Counting the bound states of the Tietz potential

In the continuum in three dimensions, H = −½∇² + V(r) in atomic units, with V(r) = −60/(r(1 + 2r)²). For E = 0, −50 and −200, limit the number N(ℓ) of levels below E with angular momentum ℓ, and the total Σ(2ℓ + 1)N(ℓ).

Limits and their constants are rounded outwards to the digits shown (lower ones down, upper ones up), before being turned into whole counts; bounds on q may have an extra margin. The tables' limits and the percentages come from the printed numbers.

In t = ln r, N(ℓ) counts the levels of −d²/dt² − q below −λ², where λ = ℓ + ½ and q = r²(E − V)/0.5. At E = 0, q = 120r/(1 + 2r)², which peaks at r ≈ 0.50. As q ≤ 15.01 ≤ 4.5², only ℓ ≤ 3 can count (Hardy). Each nodal interval needs its own share of ∫q₊^p dt, where q₊ = max(q, 0) (Bargmann for p = 1, otherwise Glaser–Martin–Grosse–Thirring):
∫q₊ dt = 60, times 1/2, gives N ≤ 30.00/λ
∫q₊² dt = 600, times 3/16, gives N ≤ 112.5/λ³
∫q₊⁴ dt = 648000/7 ≈ 92571, times 945/8192, gives N ≤ 10680/λ⁷
∫√q₊ dt = 2π√15 ≈ 24.335, times 2/π, gives N ≤ 15.50, as V is monotonic (Calogero–Cohn)
Solvable wells in t, with y ∝ r^b, give both limits. Pöschl and Teller's c + Ay/(1 + y)² has ⌈(√(A + b²/4) − 2√(λ² − c))/b − ½⌉ levels. A negative count means none. Interval arithmetic proves:
(a) Aimed at ℓ = 0, y = r/0.5 allows q ≥ 60y/(1 + y)², so N ≥ ⌈7.262 − 2λ⌉.
(b) Aimed at ℓ = 0, y = r/0.5 allows q ≤ 60y/(1 + y)², so N ≤ ⌈7.263 − 2λ⌉.
The table has the three integral limits that depend on λ, which are to be rounded down, and the lettered ones, which are to be rounded up. Then come the range that all the limits prove, Calogero and Cohn's included, and the true N from a validated node count.
ℓ | p=1 | p=2 | p=4 | (a) | (b) | proved | N
0 | 60.0 | 900 | 1370000 | 6.26 | 6.27 | 7 | 7
1 | 20.0 | 33.4 | 626 | 4.26 | 4.27 | 5 | 5
2 | 12.0 | 7.20 | 17.5 | 2.26 | 2.27 | 3 | 3
3 | 8.58 | 2.63 | 1.66 | 0.26 | 0.27 | 1 | 1
The total is exactly 7 + 15 + 15 + 7 = 44. For ℓ ≤ 3, Bargmann alone allows 236, and all the integrals 102. Numerically, as λ rises from ½, N drops at λ ≈ 0.63104, 1.13104, 1.63104, 2.13104, 2.63104, 3.13104 and 3.63104. These have Σλ ≈ 14.91728 and Σλ³ ≈ 112.4962, which are 50% and 99.997% of their Lieb–Thirring limits, 30.00 and 112.5.

At E = −50, q = 20r(6/(1 + 2r)² − 5r), which peaks at r ≈ 0.17 and vanishes at 0.384. As q ≤ 8.48 ≤ 3.5², only ℓ ≤ 2 can count. The integrals are about 18.691, 107.574, 5361.5 and 9.8493, so N ≤ 9.346/λ, 20.18/λ³, 618.5/λ⁷ and 6.28.
Morse's c + A(2y − y²) has ⌈(√A − √(λ² − c))/|b| − ½⌉ levels.
(a) Aimed at ℓ = 0, y = r/0.17 allows q ≥ 8.4(2y − y²), so N ≥ ⌈2.398 − λ⌉.
(b) Aimed at ℓ = 0, y = (r/0.17)^(3/4) allows q ≤ 8.6(2y − y²), so N ≤ ⌈3.411 − 4λ/3⌉.
ℓ | p=1 | p=2 | p=4 | (a) | (b) | proved | N
0 | 18.7 | 162 | 79200 | 1.89 | 2.75 | 2–3 | 3
1 | 6.24 | 5.98 | 36.2 | 0.89 | 1.42 | 1–2 | 2
2 | 3.74 | 1.30 | 1.02 | −0.11 | 0.08 | 0–1 | 0
The total, 9, is bracketed by 2 + 3 = 5 and 3 + 6 + 5 = 14.

At E = −200, q = 120r/(1 + 2r)² − 400r², which peaks at r ≈ 0.080 and vanishes at 0.168. As q ≤ 4.58 ≤ 2.5², only ℓ ≤ 1 can count. The integrals are about 9.4450, 28.984, 417.61 and 6.8824, so N ≤ 4.723/λ, 5.435/λ³, 48.18/λ⁷ and 4.39.
(a) Aimed at ℓ = 0, y = r/0.08 allows q ≥ 4.5(2y − y²), so N ≥ ⌈1.621 − λ⌉.
(b) Aimed at ℓ = 1, y = (r/0.08)^(3/4) allows q ≤ 0.08 + 4.5(2y − y²), so N ≤ ⌈2.329 − 4√(λ² − 0.08)/3⌉.
(c) Aimed at ℓ = 0, y = (r/0.074)^(3/4) allows q ≤ 4.7(2y − y²), so N ≤ ⌈2.391 − 4λ/3⌉.
ℓ | p=1 | p=2 | p=4 | (a) | (b) | (c) | proved | N
0 | 9.45 | 43.5 | 6170 | 1.12 | 1.78 | 1.73 | 2 | 2
1 | 3.15 | 1.62 | 2.82 | 0.12 | 0.37 | 0.40 | 1 | 1
The total is exactly 2 + 3 = 5.